Low levels of a sum of two powers in two dimensions, bounded by tangent power laws

In the continuum in two dimensions, H = −∇² + V(r) (ħ = 1, mass ½), with V(r) = r^(3/2) − 1/r. A level (n,ℓ) has n radial nodes and angular momentum ℓ. Bound (0,0), (0,1), (1,0), (0,2), (1,1), (0,3), (1,2), (2,1) and (3,0), with errors relative to each level's kinetic energy.

Bounds are rounded outwards (lower ones down, upper ones up). Errors and gaps come from the printed numbers.

Here V′ = 1/r² + 1.5√r is positive, and V″ = 0.75/√r − 2/r³. If V is a convex function of h(r), each tangent c + a h lies below V and bounds every level from below, by min–max. Concavity gives upper bounds. Any contact radius t is valid. The tables round the best t, and give the tangent's a and c, the level in the potential a h, and the bound that results. Errors are measured from the middle of the node count's intervals, in the last table.

For h = −1/r, rV″ + 2V′ = 3.75√r is positive, so V is convex in h. Then a = 1 + 1.5t^(5/2) and c = 2.5t^(3/2). The Coulomb levels give E ≥ c − 0.25a²/N², with N = n + ℓ + 0.5. This is best where t³V′ = t + 1.5t^(7/2) equals 2N².
level | N | t | a | c | level of a h | lower | error
(0,0) | 0.5 | 0.42 | 1.1715 | 0.680 | −1.372 | −0.70 | 28%
(0,1) | 1.5 | 1.25 | 3.620 | 3.494 | −1.456 | 2.03 | 37%
(1,0) | 1.5 | 1.25 | 3.620 | 3.494 | −1.456 | 2.03 | 69%
(0,2) | 2.5 | 1.76 | 7.164 | 5.837 | −2.053 | 3.78 | 27%
(1,1) | 2.5 | 1.76 | 7.164 | 5.837 | −2.053 | 3.78 | 64%
(0,3) | 3.5 | 2.2 | 11.768 | 8.158 | −2.826 | 5.33 | 21%
(1,2) | 3.5 | 2.2 | 11.768 | 8.158 | −2.826 | 5.33 | 53%
(2,1) | 3.5 | 2.2 | 11.768 | 8.158 | −2.826 | 5.33 | 75%
(3,0) | 3.5 | 2.2 | 11.768 | 8.158 | −2.826 | 5.33 | 87%

For h = r², rV″ − V′ = −3/r² − 0.75√r is negative, so V is concave in h. Then a = 0.5/t³ + 0.75/√t and c = 0.25t^(3/2) − 1.5/t. The oscillator gives E ≤ c + M√a, with M = 4n + 2ℓ + 2. This is best where t³V′ = t + 1.5t^(7/2) equals 0.5M².
level | M | t | a | c | level of a h | upper | error
(0,0) | 2 | 0.91 | 1.450 | −1.431 | 2.408 | 0.98 | 65%
(0,1) | 4 | 1.52 | 0.7507 | −0.518 | 3.466 | 2.95 | 15%
(1,0) | 6 | 1.97 | 0.5998 | −0.070 | 4.647 | 4.58 | 35%
(0,2) | 6 | 1.97 | 0.5998 | −0.070 | 4.647 | 4.58 | 7.4%
(1,1) | 8 | 2.3 | 0.5356 | 0.220 | 5.855 | 6.08 | 16%
(0,3) | 8 | 2.3 | 0.5356 | 0.220 | 5.855 | 6.08 | 4.8%
(1,2) | 10 | 2.7 | 0.4818 | 0.554 | 6.941 | 7.50 | 11%
(2,1) | 12 | 3 | 0.45153 | 0.799 | 8.064 | 8.87 | 14%
(3,0) | 14 | 3.3 | 0.426775 | 1.04414 | 9.14592 | 10.20 | 19%

For h = r^(3/2), rV″ − V′/2 = −2.5/r² is negative, so V is concave in h. Then a = 2/(3t^(5/2)) + 1 and c = −5/(3t). By scaling, E ≤ c + ε a^(4/7), where ε is a node-count bound for −∇² + r^(3/2).
level | ε | t | a | c | level of a h | upper | error
(0,0) | 1.8845 | 0.87 | 1.9443 | −1.916 | 2.756 | 0.84 | 58%
(0,1) | 3.4934 | 1.49 | 1.246 | −1.119 | 3.961 | 2.85 | 9.6%
(1,0) | 4.8828 | 1.91 | 1.1322 | −0.873 | 5.242 | 4.37 | 26%
(0,2) | 4.9868 | 1.94 | 1.1272 | −0.8591 | 5.3399 | 4.481 | 3.1%
(1,1) | 6.2805 | 2.3 | 1.0831 | −0.725 | 6.574 | 5.85 | 7.7%
(0,3) | 6.409 | 2.3 | 1.0831 | −0.7246 | 6.7081 | 5.984 | 1.5%
(1,2) | 7.6427 | 2.6 | 1.061 | −0.641 | 7.906 | 7.27 | 3.8%
(2,1) | 8.8761 | 2.9 | 1.0465 | −0.575 | 9.110 | 8.54 | 5.9%
(3,0) | 10.111 | 3.2 | 1.0364 | −0.521 | 10.320 | 9.80 | 11%

A validated node count gives the true levels. They are shown with the gap between the best bounds above, the uncertified kinetic energy and mean radius, and the local power 1 + rV″/V′ there:
level | E between | envelope gap | ⟨T⟩ | ⟨r⟩ | power
(0,0) | −0.202 and −0.201 | 85% | 1.81 | 0.684 | −0.08
(0,1) | 2.680 and 2.681 | 47% | 1.76 | 1.41 | 0.95
(1,0) | 3.727 and 3.728 | 96% | 2.45 | 1.74 | 1.14
(0,2) | 4.4090 and 4.4091 | 30% | 2.31 | 1.89 | 1.20
(1,1) | 5.626 and 5.627 | 72% | 2.89 | 2.16 | 1.28
(0,3) | 5.9411 and 5.9412 | 23% | 2.88 | 2.28 | 1.30
(1,2) | 7.139 and 7.140 | 57% | 3.42 | 2.51 | 1.34
(2,1) | 8.306 and 8.307 | 81% | 3.97 | 2.74 | 1.37
(3,0) | 9.317 and 9.318 | 98% | 4.57 | 2.97 | 1.39

Of the eight steps between these levels in order of energy, the envelopes prove (0,0) < (0,1).